Frustrating spins 1 on a 7-site fragment of the triangular lattice

All 7 sites have spin s = 1. H = Σ J Sᵢ·Sⱼ over 8 bonds:
J = 1 on 1–2, 2–3, 3–5, 4–5, 5–6, 5–7
J = x on 3–4, 6–7
As x rises from 0, bound the first point x* at which the ground state's total spin changes.

Bounds are rounded outwards (lower ones down, upper ones up), and the intercepts and slopes of the states' lines are rounded up. Percentages come from the printed bounds.

Write H = A + xB. For x ≤ 0, Lieb–Mattis applies to the sublattices {1,3,4,6,7} and {2,5}, of spins 5×1 = 5 and 2×1 = 2, so S = 3. Let E be the lowest energy with S = 3, and F that of the other 7 sectors. Certified diagonalization (<0.1 s) gives, at x = 0:
S | multiplets | energy ≥ | slope ⟨B⟩ ≤
0 | 36 | −5.511 | −1.545
1 | 91 | −6.493 | 0.536
2 | 105 | −7.325 | 1.508
3 | 84 | −7.847 | 1.890
4 | 49 | −5.965 | 1.914
5 | 21 | −3.151 | 1.981
6 | 6 | 0.903 | 1.990
The one sector left out has energy ≥ 5.999.

Split B into solvable pieces:
  S₃·S₄ ≥ −1×(1 + 1) = −2
  S₆·S₇ ≥ −1×(1 + 1) = −2
So B ≥ −2 − 2 = −4. By Weyl, F ≥ −7.325 − 4x while E's state at x = 0 gives E ≤ −7.846 + 1.89x, so x* ≥ 0.521/5.89 ≥ 0.0884.

E and F are concave, so they lie above their chords and below their states' lines ⟨A⟩ + x⟨B⟩. The spin holds while one of E's lines is under F's chords, and has changed once one of F's lines is under E's chords. A coarse scan first finds the spin changed at x = 1, so start there.
x = 1: E ≥ −6.127 with line −7.487 + 1.361x, and F ≥ −7.808 (S = 0) with line −5.218 − 2.588x.
  −7.846 + 1.89x minus F's chord is −0.521 at 0 and 1.852 at 1, so x* ≥ 1×0.521/2.373 ≥ 0.21.
  −5.218 − 2.588x minus E's chord is 2.629 at 0 and −1.679 at 1, so x* ≤ 1×2.629/4.308 ≤ 0.62.
x = 0.5: E ≥ −6.928 with line −7.81 + 1.765x, and F ≥ −6.923 (S = 2) with line −6.809 − 0.224x.
  [0, 0.5] is safe: at worst, at 0.5, −6.927 < −6.923.
  −7.81 + 1.765x minus F's chord is −0.0045 at 0.5 and 1.763 at 1, so x* ≥ 0.5 + 0.5×0.0045/1.7675 ≥ 0.5012.
  −6.809 − 0.224x minus E's chord is 0.007 at 0.5 and −0.906 at 1, so x* ≤ 0.5 + 0.5×0.007/0.913 ≤ 0.5039.
x = 0.505: E ≥ −6.9191 with line −7.8089 + 1.7623x, and F ≥ −6.9234 (S = 2) with line −6.8089 − 0.2266x.
  −7.8089 + 1.7623x minus F's chord is −0.00475 at 0.5 and 0.0044615 at 0.505, so x* ≥ 0.5 + 0.005×0.00475/0.0092115 ≥ 0.5025.
  −6.8089 − 0.2266x minus E's chord is 0.0058 at 0.5 and −0.004233 at 0.505, so x* ≤ 0.5 + 0.005×0.0058/0.010033 ≤ 0.5029.

So 0.5025 ≤ x* ≤ 0.5029. The width is 0.080% of the lower end, and Weyl's bound reached 18% of that end. To first order in x, S = 0 would cross at (−5.511 + 7.847)/(1.89 + 1.545) ≈ 0.680. Classical spins start to cant near 0.500. Further diagonalization finds a ground state with S = 2 at x = 0.504; S = 0 at x = 1, 1.5 and 2; S = 1 at x = 3, 5 and 10.